Choosing moments to bound the energy of 4-aminobenzaldehyde in the Hubbard model

The molecule is C₇H₇NO, with the SMILES Nc1ccc(C=O)cc1. Its nine heavy atoms, numbered in that order, have one π orbital each, and the nine bonds are 1–2–…–7, 8–9, 2–9 and 5–8. The Hamiltonian is H = −t Σ hᵢⱼ + Σ εᵢnᵢ + U Σ nᵢ↑nᵢ↓, where hᵢⱼ = Σσ (c†ᵢσ cⱼσ + h.c.) hops along a bond. Here t = 1 and U = 3, so energies are in units of t. The site energy εᵢ is −3 on nitrogen 1, −1 on oxygen 7, and 0 elsewhere.

E₀ is the lowest energy of this finite lattice model with 10 π electrons. Which of 10 families of constraints raise a lower bound on it most cheaply?

Bounds are rounded outwards (lower ones down, upper ones up), and in the table of candidates, shares between 1.5% and 2% are rounded down. Unless stated otherwise, gaps and percentages come from the printed numbers.

The Hückel levels are −3.370, −2.139, −1.588, −1, −0.883, 0.425, 1, 1.409 and 2.145, so 10 free electrons close a shell below a gap of 1.308, at a total of −17.96. With the interaction, the best determinant found, which breaks spin symmetry with |n↑ − n↓| up to 0.70, gives E₀ ≤ −9.153, and a Lanczos vector of spin 0 over 15,876 determinants gives E₀ ≤ −10.153. Their difference, 1.000, serves as the correlation energy.

A ground state makes the matrix ⟨A†B⟩ positive semidefinite for A, B in any list of operators, and has ⟨A†(Σnᵢ − 10)⟩ = 0, so the least ⟨H⟩ under these conditions is a lower bound. The first list has 1, cᵢσ, nᵢ, nᵢ↑nᵢ↓, cᵢ↑cᵢ↓, the spins Sᵢ and their adjoints. Averaging over spin rotations and the symmetry (3↔9, 4↔8) leaves 180 unknown moments, and the bound is −14.716. No state has the optimal moments found. They make atom 6 empty, single and double with probabilities p₀ = 0.000, p₁ = 1.000 and p₂ = 0.000, for which Cauchy–Schwarz limits √(⟨h₅₆⟩² + ⟨h₆₇⟩²) to √(8p₁)(√p₀ + √p₂) = 0.00, yet they have √(0.844² + 1.797²) = 1.99.

At atom 2 the equations of motion are
  [c₂↑, H] = −c₁↑ − c₃↑ − c₉↑ + 3n₂↓c₂↑,
  [n₂↓c₂↑, H] = 3n₂↓c₂↑ − (n₂↓c₁↑ − S⁻₂c₁↓ + c†₁↓c₂↑c₂↓) − (n₂↓c₃↑ − S⁻₂c₃↓ + c†₃↓c₂↑c₂↓) − (n₂↓c₉↑ − S⁻₂c₉↓ + c†₉↓c₂↑c₂↓).
They suggest some of these 10 candidates, each taken together with adjoints, spin-rotated images and i ↔ j:
- Hubbard operators: nᵢ↓cᵢ↑ on the 9 atoms
- bond hops: c†ᵢσ cⱼσ′ on the 9 bonds
- spin-dressed electrons: Sᶻᵢcⱼ↑ + S⁻ᵢcⱼ↓ on the 9 bonds
- charge-dressed electrons: nᵢcⱼ↑ on the 9 bonds
- pair-dressed holes: c†ⱼ↓cᵢ↑cᵢ↓ on the 9 bonds
- exchange operators: Sᵢ·Sⱼ on the 9 bonds
- spin twists: Sᵢ×Sⱼ on the 9 bonds
- distant spin dressings: Sᶻᵢcₖ↑ + S⁻ᵢcₖ↓ on the 11 pairs i, k two bonds apart
- two-site density matrices: ρ ⪰ 0 on the 9 bonds
- three-site density matrices: ρ ⪰ 0 on the 11 connected triples

Each round tries every candidate left. The table gives the share of the remaining gap that it closes, and in brackets the moments that it adds. Of those that close at least 2% and a third of the round's largest share, the best per added moment is kept. A row ends when its family is kept. We stop after six rounds. Figures for sets whose bounds aren't printed use unrounded values.

candidate | round 1 | round 2 | round 3 | round 4 | round 5 | round 6
Hubbard operators | 89% (70) | 83% (52)
bond hops | 84% (197) | 75% (185) | 3% (185) | 10% (166) | 4% (142) | 4% (116)
spin-dressed electrons | 0% (166) | 42% (148) | 58% (220)
charge-dressed electrons | 60% (166) | 39% (148) | 29% (220) | 10% (333) | 11% (449) | 17% (387)
pair-dressed holes | 52% (155) | 26% (143) | 12% (215) | 10% (328) | 10% (440) | 23% (371)
exchange operators | 0% (93) | 0% (93) | 0% (93) | 0% (93) | <0.1% (81) | 0% (62)
spin twists | 0% (21) | 18% (21) | 0% (21) | 8% (21) | 1% (21) | 1.5% (14)
distant spin dressings | 0% (206) | 15% (206) | 22% (255) | 38% (399)
two-site density matrices | 38% (18)
three-site density matrices | 77% (461) | 63% (443) | 22% (424) | 20% (355) | 10% (331)

round | added | moments | largest block | seconds for the kept set | E₀ ≥ | gap/correlation energy
1 | two-site density matrices | 198 | 14 | 0.2 | −12.988 | 284%
2 | Hubbard operators | 250 | 14 | 0.2 | −10.636 | 48%
3 | spin-dressed electrons | 470 | 26 | 0.5 | −10.358 | 21%
4 | distant spin dressings | 869 | 38 | 1.6 | −10.281 | 13%
5 | three-site density matrices | 1200 | 38 | 2.9 | −10.268 | 12%
6 | pair-dressed holes | 1571 | 50 | 4.7 | −10.242 | 8.9%

The spin-dressed electrons work together with the two-site density matrices: they raise the bound by under 0.001 in round 1, but by 1.183 in round 2. Once the Hubbard operators are in, the gain from bond hops falls from 2.135 to 0.016. Leaving one family out of the final set multiplies its gap by 1.00 (two-site density matrices), 3.4 (Hubbard operators), 1.98 (spin-dressed electrons), 1.50 (distant spin dressings), 1.29 (three-site density matrices) and 1.29 (pair-dressed holes).

Here are some uncertified moments of the optima found, beside the symmetry-averaged trial state's. Some spin correlations are left out.

moment | round 1 | round 2 | round 6 | trial state
⟨n₁⟩ | 1.923 | 1.881 | 1.895 | 1.895
⟨n₂⟩ | 1.000 | 0.989 | 0.986 | 0.981
⟨n₃⟩ | 1.000 | 1.021 | 1.024 | 1.026
⟨n₄⟩ | 1.000 | 1.001 | 0.999 | 0.999
⟨n₅⟩ | 1.043 | 1.009 | 1.012 | 1.014
⟨n₁↑n₁↓⟩ | 0.923 | 0.882 | 0.896 | 0.896
⟨n₂↑n₂↓⟩ | 0.059 | 0.121 | 0.149 | 0.153
⟨n₃↑n₃↓⟩ | 0.059 | 0.131 | 0.153 | 0.161
⟨n₄↑n₄↓⟩ | 0.059 | 0.115 | 0.139 | 0.146
⟨n₅↑n₅↓⟩ | 0.074 | 0.139 | 0.163 | 0.171
⟨h₁₂⟩ | 0.548 | 0.677 | 0.630 | 0.632
⟨h₂₃⟩ | 1.292 | 1.071 | 1.106 | 1.114
⟨h₃₄⟩ | 1.292 | 1.199 | 1.202 | 1.210
⟨h₄₅⟩ | 1.138 | 1.028 | 1.080 | 1.091
⟨h₅₆⟩ | 1.138 | 0.882 | 0.765 | 0.733
⟨S₁·S₂⟩ | – | – | −0.036 | −0.039
⟨S₂·S₃⟩ | – | – | −0.251 | −0.242
⟨S₃·S₄⟩ | – | – | −0.307 | −0.296
⟨S₄·S₅⟩ | – | – | −0.241 | −0.234

The mean occupations per one-electron orbital, each rounded on its own, are:

level | round 1 | round 2 | round 6 | trial state
−3.370 | 1.996 | 1.991 | 1.984 | 1.985
−2.139 | 1.947 | 1.935 | 1.906 | 1.905
−1.588 | 1.938 | 1.833 | 1.835 | 1.835
−1.000 | 1.999 | 1.805 | 1.843 | 1.853
−0.883 | 1.960 | 1.681 | 1.807 | 1.831
0.425 | 0.139 | 0.372 | 0.265 | 0.241
1.000 | 0.001 | 0.205 | 0.157 | 0.149
1.409 | 0.010 | 0.120 | 0.117 | 0.117
2.145 | 0.009 | 0.058 | 0.084 | 0.083

With the multipliers checked in interval arithmetic, the families kept give −10.242 ≤ E₀ ≤ −10.153.